Four charged spinless bosons on a sphere around a monopole

Four charged spinless bosons move on a continuous sphere of radius R = 0.2 bohr, pierced evenly by one flux quantum (all Landau levels, no Zeeman term). In units of R and ħ²/mR², and with kinetic momenta π, H = Σ½πᵢ² + ΣV over six pairs, with V = 0.2/r along the chord r. E is the lowest level with L = 2.

Bounds are rounded outwards (lower ones down, upper ones up). Gaps come from the printed numbers.

Shells l = 1/2, 3/2, 5/2, 7/2, … have energies 0.25, 1.75, 4.25, 7.75, … This symmetry first occurs in the configuration (1/2)⁴, and has 1, 1, 2, 1, 2, 3, 1, … multiplets at kinetic energies 1, 2.5, 4, 5, 5.5, 6.5, 7, … So r ≤ 2 gives E ≥ 1 + 6 × 0.1 = 1.6.

In Legendre polynomials 1/r = ΣPₖ and r = 4/3 − (4/5)P₁ − (4/21)P₂ − … By exchange symmetry and angular momentum J, that state and the first of some other symmetries have these numbers of pairs.
pair | J | ⟨1/r⟩ = ⟨P₀⟩ + ⟨P₁⟩ + … | ⟨r⟩ | L = 2 | L = 1 | L = 3 | L = 0
(1/2)², symmetric | 1 | 1 + 1/9 = 10/9 | 56/45 | 6 | 3 | 3 | 3
(1/2)(3/2), symmetric | 1 | 1 − 2/9 + 1/5 = 44/45 | 464/315 | 0 | 5/2 | 0 | 3
(1/2)(3/2), symmetric | 2 | 1 + 2/5 + 1/25 = 36/25 | 176/175 | 0 | 1/2 | 3 | 0
For L = 2, first order is 1 + 0.2 × (6.6667), so E ≤ 2.334. Bazley's V ≥ Π(ΠV⁻¹Π)⁻¹Π, with Π projecting on this configuration, puts 1/⟨r⟩ for ⟨1/r⟩, giving 1 + 0.2 × (4.8214) ≈ 1.964. The untouched levels start at 2.5, so E ≥ 1.964.

Projecting V + c on all products under a kinetic cut leaves the others above cut − 6c. For example 1/(V + 4) ≈ 0.239 − 0.00991P₁ − 0.00890P₂ − 0.00811P₃ − … Against Rayleigh–Ritz there, relative to the Coulomb shift 1.27:
cut | multiplets | c | lower | upper | gap | time
5 | 4 | 0.4 | 2.159 | 2.278 | 9.4% | 10 ms
7 | 10 | 0.7 | 2.186 | 2.273 | 6.9% | 30 ms
10 | 21 | 1.2 | 2.208 | 2.270 | 4.9% | 50 ms
14 | 43 | 1.9 | 2.221 | 2.269 | 3.8% | 90 ms
20 | 100 | 2.9 | 2.231 | 2.267 | 2.8% | 0.30 s
26.5 | 212 | 4 | 2.238 | 2.266 | 2.2% | 1.9 s
At the last cut c = 0 would give 2.196. Altogether 2.238 ≤ E ≤ 2.266. In the trial state's main configurations, the projected (and trial) state has weight 0.975 (0.971) in (1/2)⁴, 0.021 (0.024) in (1/2)³(3/2) and 0.003 (0.004) in (1/2)²(3/2)², and its pairs average P₁ ≈ 0.034 (0.029), P₂ ≈ −0.013 (−0.015) and P₃ ≈ −0.004 (−0.005).

The same method encloses those other symmetries' lowest levels.
symmetry | first in | first order | lowest level | against E
L = 1 | (1/2)³(3/2) | 2.5 + 0.2 × (3.3333 + 2.4444 + 0.7200) ≈ 3.800 | [3.724, 3.766] | 1.458 to 1.528 above
L = 3 | (1/2)³(3/2) | 2.5 + 0.2 × (3.3333 + 4.3200) ≈ 4.031 | [3.906, 3.953] | 1.640 to 1.715 above
L = 0 | (1/2)³(3/2) | 2.5 + 0.2 × (3.3333 + 2.9333) ≈ 3.753 | [3.687, 3.729] | 1.421 to 1.491 above